Bose–Hubbard model on the square lattice at fixed chemical potential: moment bootstrap

Each site of the infinite square lattice holds any number of bosons, n = b†b. A site has 4 neighbours.
H = −Σ_⟨ij⟩ (b_i†b_j + h.c.) + 3 Σ n_i(n_i − 1) − ½ Σ n_i.
Bound e, the lowest energy per site over all particle numbers.

Bounds and proved ranges are rounded outwards (lower ends down, upper ends up). Gaps come from the rounded bounds.

For a first lower bound, dropping (b_i − b_j)†(b_i − b_j) ≥ 0 from every bond leaves 3n(n − 1) − (9/2)n on each site. For n = 0, 1, 2, … this convex function starts 0, −9/2, −3, 9/2, so e ≥ −9/2.

Trial states give the upper bounds −2.467 from a mean-field product with ⟨n⟩ = 1.01 and |⟨b⟩| = 0.93; −2.506 from a product of clusters of 4 sites.

The bootstrap works with the moments of a large periodic lattice's ground state, which stays a ground state when averaged over the space group, complex conjugation and the global phase. Let 1 be a neighbour of site 0, and average over the choices. Then
e = −½⟨n⟩ + 3⟨b†²b²⟩ − 4⟨b₀†b₁⟩.
Minimizing this under constraints that the ground state obeys gives a lower bound. For any operators O, the matrix ⟨O†O′⟩ is positive (positivity), and ⟨[H, O]⟩ = 0 (stationarity). As no O can lower the energy, the matrix G(O, O′) = ½⟨O†[H, O′] + O′†[H, O]⟩ is positive too (stability). For example,
G(b, b) = ½⟨n⟩ − 6⟨b†²b²⟩ + 4⟨b₀†b₁⟩
G(b†, b†) = −1/2 + (23/2)⟨n⟩ + 6⟨b†²b²⟩ − 4⟨b₀†b₁⟩
G(n, n) = 4⟨b₀†b₁⟩
G(b², b²) = −5⟨b†²b²⟩ − 12⟨b†³b³⟩ + 8⟨b₀†²b₀b₁⟩
G(b†b², b†b²) = −(11/2)⟨b†²b²⟩ − (35/2)⟨b†³b³⟩ − 6⟨b†⁴b⁴⟩ + 8⟨b₀†²b₀b₁⟩ + 4⟨b₀†³b₀²b₁⟩
G(b†², b†²) = 10 + 92⟨n⟩ + 77⟨b†²b²⟩ + 12⟨b†³b³⟩ − 16⟨b₀†b₁⟩ − 8⟨b₀†²b₀b₁⟩
G(b, b†b²) = −(11/2)⟨b†²b²⟩ − 6⟨b†³b³⟩ + 4⟨b₀†²b₀b₁⟩

The first rung is positivity for the operators 1, b₀², b₀³, and b, b† and n on site 0 and its 4 neighbours. Later rungs add stationarity and stability, which grow with the moments in use, and these groups of operators with their adjoints (not counting any that the first rung has):
hops (8 operators): b_i†b_j, n_j on bonds at site 0
far (40 operators): b within three steps
two-step (28 operators): b_i†b_k for two-step paths that contain site 0
cubics (42 operators): b_i, n_i b_i, n_i b_j, b_i†b_j² on the hops' bonds
pairs (17 operators): b_i², b_i b_j there
quartics (25 operators): b_i†²b_i², b_i†²b_i b_j, n_i n_j there
integers: ⟨O†(n₀ − m)(n₀ − m − 1)O′⟩ is positive, for m = 0…3 and O of degree 2 or less
Each dual certificate is checked in interval arithmetic. Its residual is controlled by a priori bounds ⟨b†ᵏbᵏ⟩ ≤ 1.8, 1.4, 1.4, 1.6, … for k = 1, 2, …, which follow from G(bᵏ, bᵏ) ≥ 0.

Each row keeps the earlier constraints. Where there was a choice, the first column shows the gap that each candidate would leave, and the best was taken. Gaps to −2.506 are relative to the size of the best trial state's hopping energy, which is 3.52.
gap if added | added | moments | largest matrix | e ≥ | gap | seconds (other candidates excluded)
– | first rung | 9 | 6 | −4.688 | 62% | 0.03
– | stationarity and stability | 14 | 6 | −4.688 | 62% | 0.04
hops 14%, far 62%, two-step 32%, cubics 15%, pairs 62%, quartics 50%, integers 57% | hops | 51 | 14 | −3.014 | 14% | 0.07
far 14%, two-step 11%, cubics 9.4%, pairs 11%, quartics 8.8%, integers 14% | quartics | 124 | 39 | −2.816 | 8.8% | 0.2
far 8.8%, two-step 6.1%, cubics 7.8%, pairs 8.8%, integers 8.4% | two-step | 254 | 67 | −2.720 | 6.1% | 0.4
far 5.8%, cubics 5.3%, pairs 5.7%, integers 6.0% | cubics | 377 | 67 | −2.691 | 5.3% | 0.7
far 4.1%, pairs 5.2%, integers 5.2% | far | 580 | 67 | −2.650 | 4.1% | 2
pairs 4.1%, integers 4.0% | integers | 592 | 67 | −2.648 | 4.0% | 2
– | pairs | 592 | 67 | −2.648 | 4.0% | 3
The last rung has 66 stationarity equations. Its gap is 9.4%* without quartics, 8.2% without stability, 5.4% without cubics, 5.4% without two-step, 5.2% without far, 5.1% without hops, 4.1% without stationarity, 4.1% without integers and still 4.0% without pairs. An asterisk means that the solver stalled short of the optimum, and the entry is the best that was certified with those constraints or some of them.

Some optimal moments of the first and last rungs follow. They are uncertified, and quantities at an optimum use their unrounded values. Extremizing a moment on the last rung, with the energy held below the best trial state's, proves a range for it. A dash marks a first-rung moment that isn't in e.
moment | first rung | last rung | proved range
⟨n⟩ | 1.25 | 1.04 | 0.93 to 1.12
⟨b†²b²⟩ | 0.31 | 0.49 | 0.35 to 0.60
⟨b₀†b₁⟩ | 1.25 | 0.90 | 0.77 to 0.96
⟨n₀n₁⟩ | – | 1.00 | 0.80 to 1.18
⟨b†³b³⟩ | – | 0.108 | 0.053 to 0.148
At the last optimum, G(b, b†b²)² ≤ G(b, b) G(b†b², b†b²) reads 0.777² ≤ 1.16 × 1.32. The bounds leave open whether the density is exactly 1. In all, −2.648 ≤ e ≤ −2.506. Fitted to the last rung's moments, the operator A ≈ b₀ + 0.78n₀b₀ − 0.36 Σ_j b_j + 0.024n₀ Σ_j b_j − 0.073 Σ_j n_j b_j has ⟨A†A⟩ = 0.0015 before rounding, against 1.0 for its first term alone, so its square is a nearly tight constraint.

With stationarity, stability, hops, quartics and two-step added, at other chemical potentials:
coefficient of Σ n | e ≥ | trial state's e | ⟨n⟩
5/2 | −0.419 | −0.320 | 0.24 to 0.59
1 | −1.37 | −1.18 | 0.50 to 0.90
−2 | −4.48 | −4.23 | 1.02 to 1.45
−7/2 | −6.64 | −6.36 | 1.29 to 1.71